Two-mode Rabi model with a Stark term and a Kerr term: bounds on ⟨b†b⟩

A doublet (σz = ±1, σ₊ = σ₋† = |↑⟩⟨↓|) couples to untruncated oscillators a and b. In units of a's quantum,
H = a†a + b†b + 1.5σz − 0.1σz a†a + 0.05a†²a² + 0.2(ab + a†b†)(σ₊ + σ₋).
Enclose ⟨b†b⟩ in the lowest of the states that H connects to |0,1,↓⟩ (no quanta in a, one in b).

Bounds are rounded outwards (lower ones down, upper ones up), and pivots are rounded down. Widths come from the printed numbers.

abσ₊ annihilates |0,1,↓⟩, and a†b†σ₊ and a†b†σ₋ alternately generate |0,1,↓⟩, |1,2,↑⟩, |2,3,↓⟩, |3,4,↑⟩, |4,5,↓⟩, …. In this chain d(n) = ⟨n|H|n⟩ and β(n) = ⟨n−1|H|n⟩², counting sites from 0.
|2j,2j+1,↓⟩: d(2j) = 2j + (2j+1) − 1.5 + 0.1(2j) + 0.05(2j)(2j−1) = 0.2j² + 4.1j − 0.5, β(2j) = 0.04(2j+1)(2j).
|2j+1,2j+2,↑⟩: d(2j+1) = (2j+1) + (2j+2) + 1.5 − 0.1(2j+1) + 0.05(2j+1)(2j) = 0.2j² + 3.9j + 4.4, β(2j+1) = 0.04(2j+2)(2j+1).
Thus d = −0.5, 4.4, 3.8, 8.5, 8.5, 13, 13.6, 17.9, … and β = 0, 0.08, 0.24, 0.48, 0.8, 1.2, 1.68, 2.24, ….

The lowest state is a trial state for H + εb†b, whose lowest level therefore obeys E(ε) ≤ E(0) + ε⟨b†b⟩. So E(0) is needed from above, and E(±ε) from below. The state ψ = (100, −6, 1) has Σψ² = 10037 and Σdψ² = −5000 + 158.4 + 3.8 = −4837.8, and the links subtract 2(600√0.08 + 6√0.24) ≥ 345.2, so ⟨H⟩ ≤ (−4837.8 − 345.2)/10037 ≤ −0.5163. Its own value of b†b, (10000 + 72 + 3)/10037 ≈ 1.00, is no bound.

For ε = 0.05, d(2j) = 0.2j² + 4.2j − 0.45 and d(2j+1) = 0.2j² + 4j + 4.5. For any weight q > 0, a link can lower the energy by at most qψ(n)² + (β/q)ψ(n−1)², by a completed square. So H ≥ diag R, with R(n) = d(n) − q(n) − β(n+1)/q(n+1) and q(0) = 0. The weights q(2j) = 1.25(2j+1) and q(2j+1) = 1.25(2j+2) give, for n ≥ 1,
R(2j) = 0.2j² + 4.2j − 0.45 − 1.25(2j+1) − 0.032(2j+1) = 0.2j² + 1.636j − 1.732,
R(2j+1) = 0.2j² + 4j + 4.5 − 1.25(2j+2) − 0.032(2j+2) = 0.2j² + 1.436j + 1.936.
Beyond site 3, R(n) ≥ R(4) = 2.34 ≥ x = −0.4664, so there the pivots of H − x, eliminated inwards by p(n) = d(n) − x − β(n+1)/p(n+1), are at least q(n). From q(4) = 6.25, rounding down:
p(3): 9.1664 − 0.8/6.25 → 9.0384
p(2): 4.4164 − 0.48/9.0384 → 4.3632
p(1): 4.9664 − 0.24/4.3632 → 4.9113
p(0): 0.0164 − 0.08/4.9113 → 0.0001
All are positive, so E(0.05) ≥ −0.4664.

For ε = −0.05, d(2j) = 0.2j² + 4j − 0.55 and d(2j+1) = 0.2j² + 3.8j + 4.3. The same q gives R(2j) = 0.2j² + 1.436j − 1.832 and R(2j+1) = 0.2j² + 1.236j + 1.736. Beyond site 3, R(n) ≥ R(4) = 1.84 ≥ x = −0.5668, and from q(4) = 6.25:
p(3): 8.8668 − 0.8/6.25 → 8.7388
p(2): 4.2168 − 0.48/8.7388 → 4.1618
p(1): 4.8668 − 0.24/4.1618 → 4.8091
p(0): 0.0168 − 0.08/4.8091 → 0.0001
So E(−0.05) ≥ −0.5668.

Hence ⟨b†b⟩ ≥ (−0.4664 + 0.5163)/0.05 = 0.998 (which is trivial) and ⟨b†b⟩ ≤ (−0.5163 + 0.5668)/0.05 = 1.01. With more digits in the energies, and ⟨b†b⟩ ≈ 1.00 as the scale:
last site kept | ε | lower | upper | width/⟨b†b⟩
1 | ±0.1 | 1.0011 | 1.0056 | 0.0045
1 | ±0.01 | 0.981 | 1.025 | 0.044
1 | ±0.001 | 0.78 | 1.22 | 0.44
3 | ±0.1 | 1.00338 | 1.00355 | 1.7e-4
3 | ±0.01 | 1.003454 | 1.003477 | 2.3e-5
3 | ±0.001 | 1.003430 | 1.003501 | 7.1e-5
5 | ±0.1 | 1.00339 | 1.00355 | 1.6e-4
5 | ±0.01 | 1.003457 | 1.003473 | 1.6e-5
5 | ±0.001 | 1.0034643 | 1.0034661 | 1.8e-6

The curvature −E″(0) ≈ 0.0015 adds about 0.0015|ε| to the width at small ε, while errors in the energies are divided by |ε|. From the row with last site 5 and ε = ±0.001, 1.0034643 ≤ ⟨b†b⟩ ≤ 1.0034661.